Kambe's coupling scheme for a Heisenberg magnet on a graph of seven sites and 13 bonds

Site i has spin sᵢ and spin vector Sᵢ (ħ = 1). Find the lowest eigenvalue E₀, and the fields h at which the magnetization jumps when −hΣᵢ Sᵢᶻ is added, for
  (a) H = S₁·S₅ + S₁·S₆ + S₁·S₇ + S₂·S₅ + S₂·S₆ + S₂·S₇ + S₃·S₅ + S₃·S₆ + S₃·S₇ + S₄·S₅ + S₄·S₆ + S₄·S₇ + S₅·S₆, with all spins 1/2
  (b) H = S₁·S₅ + S₁·S₆ + S₁·S₇ + S₂·S₅ + S₂·S₆ + S₂·S₇ + S₃·S₅ + S₃·S₆ + S₃·S₇ + S₄·S₅ + S₄·S₆ + S₄·S₇ − S₅·S₆, with all spins 1/2
  (c) H = 2S₁·S₅ + 2S₁·S₆ + 2S₁·S₇ + 2S₂·S₅ + 2S₂·S₆ + 2S₂·S₇ + 2S₃·S₅ + 2S₃·S₆ + 2S₃·S₇ + 2S₄·S₅ + 2S₄·S₆ + 2S₄·S₇ + 3S₅·S₆, with spin 1/2 on sites 1, 2, 3, 4 and 7; 1 on sites 5 and 6
  (d) H = S₁·S₅ + S₁·S₆ + S₁·S₇ + S₂·S₅ + S₂·S₆ + S₂·S₇ + S₃·S₅ + S₃·S₆ + S₃·S₇ + S₄·S₅ + S₄·S₆ + S₄·S₇ + 2S₅·S₆, with all spins 1/2

(a) Let A = S₂ + S₃, B = S₁ + A, C = B + S₄, D = S₅ + S₆, F = D + S₇, S = C + F. Then
  H = S₅·S₆ + C·F = −(1/2)C² + (1/2)D² − (1/2)F² + (1/2)S² − 3/4.
These squares commute, a group of spin p has the square p(p + 1), and only the triangle rule ties their spins. For each spin of each group, keep the least sum of the terms within it, with the spins of its two parts that reach it:
  For A, spin 0 gives 0; 1 gives 0
  For B, spin 1/2 from (1/2, 0) gives 0; 3/2 from (1/2, 1) gives 0
  For C, spin 0 from (1/2, 1/2) gives 0; 1 from (1/2, 1/2) gives −1; 2 from (3/2, 1/2) gives −3
  For D, spin 0 gives 0; 1 gives 1
  For F, spin 1/2 from (0, 1/2) gives −3/8; 3/2 from (1, 1/2) gives 1 − 15/8 = −7/8
  For S, spin 1/2 from (2, 3/2) gives −3 − 7/8 + 3/8 = −7/2; 3/2 from (2, 3/2) gives −3 − 7/8 + 15/8 = −2; 5/2 from (2, 3/2) gives −3 − 7/8 + 35/8 = 1/2; 7/2 from (2, 3/2) gives −3 − 7/8 + 63/8 = 4

So E₀ = −7/2 − 3/4 = −17/4, at total spin 1/2. Minimizing each square separately would give −21/4, 24% too low. The slopes of the lower convex hull of the last line are the fields: the magnetization jumps to 3/2 at h = 3/2, to 5/2 at h = 5/2 and to 7/2 at h = 7/2.

(b) With the same groups,
  H = −S₅·S₆ + C·F = −(1/2)C² − (1/2)D² − (1/2)F² + (1/2)S² + 3/4.
The least partial sums are
  For A, spin 0 gives 0; 1 gives 0
  For B, spin 1/2 from (1/2, 0) gives 0; 3/2 from (1/2, 1) gives 0
  For C, spin 0 from (1/2, 1/2) gives 0; 1 from (1/2, 1/2) gives −1; 2 from (3/2, 1/2) gives −3
  For D, spin 0 gives 0; 1 gives −1
  For F, spin 1/2 from (1, 1/2) gives −1 − 3/8 = −11/8; 3/2 from (1, 1/2) gives −1 − 15/8 = −23/8
  For S, spin 1/2 from (2, 3/2) gives −3 − 23/8 + 3/8 = −11/2; 3/2 from (2, 3/2) gives −3 − 23/8 + 15/8 = −4; 5/2 from (2, 3/2) gives −3 − 23/8 + 35/8 = −3/2; 7/2 from (2, 3/2) gives −3 − 23/8 + 63/8 = 2

So E₀ = −11/2 + 3/4 = −19/4, at total spin 1/2. Every square is at its own optimum. The magnetization jumps to 3/2 at h = 3/2, to 5/2 at h = 5/2 and to 7/2 at h = 7/2.

(c) With the same groups,
  H = 3S₅·S₆ + 2C·F = −C² + (3/2)D² − F² + S² − 6.
The least partial sums are
  For A, spin 0 gives 0; 1 gives 0
  For B, spin 1/2 from (1/2, 0) gives 0; 3/2 from (1/2, 1) gives 0
  For C, spin 0 from (1/2, 1/2) gives 0; 1 from (1/2, 1/2) gives −2; 2 from (3/2, 1/2) gives −6
  For D, spin 0 gives 0; 1 gives 3; 2 gives 9
  For F, spin 1/2 from (0, 1/2) gives −3/4; 3/2 from (1, 1/2) gives 3 − 15/4 = −3/4; 5/2 from (2, 1/2) gives 9 − 35/4 = 1/4
  For S, spin 1/2 from (2, 3/2) gives −6 − 3/4 + 3/4 = −6; 3/2 from (2, 1/2) gives −6 − 3/4 + 15/4 = −3; 5/2 from (2, 1/2) gives −6 − 3/4 + 35/4 = 2; 7/2 from (2, 3/2) gives −6 − 3/4 + 63/4 = 9; 9/2 from (2, 5/2) gives −6 + 1/4 + 99/4 = 19

So E₀ = −6 − 6 = −12, at total spin 1/2. Minimizing each square separately would give −20, 67% too low. The magnetization jumps to 3/2 at h = 3, to 5/2 at h = 5, to 7/2 at h = 7 and to 9/2 at h = 10.

(d) With the same groups,
  H = 2S₅·S₆ + C·F = −(1/2)C² + D² − (1/2)F² + (1/2)S² − 3/2.
The least partial sums are
  For A, spin 0 gives 0; 1 gives 0
  For B, spin 1/2 from (1/2, 0) gives 0; 3/2 from (1/2, 1) gives 0
  For C, spin 0 from (1/2, 1/2) gives 0; 1 from (1/2, 1/2) gives −1; 2 from (3/2, 1/2) gives −3
  For D, spin 0 gives 0; 1 gives 2
  For F, spin 1/2 from (0, 1/2) gives −3/8; 3/2 from (1, 1/2) gives 2 − 15/8 = 1/8
  For S, spin 1/2 from (2, 3/2) gives −3 + 1/8 + 3/8 = −5/2; 3/2 from (2, 1/2) gives −3 − 3/8 + 15/8 = −3/2; 5/2 from (2, 1/2) gives −3 − 3/8 + 35/8 = 1; 7/2 from (2, 3/2) gives −3 + 1/8 + 63/8 = 5

So E₀ = −5/2 − 3/2 = −4, at total spin 1/2. Minimizing each square separately would give −6, 50% too low. The magnetization jumps to 3/2 at h = 1, to 5/2 at h = 5/2 and to 7/2 at h = 4.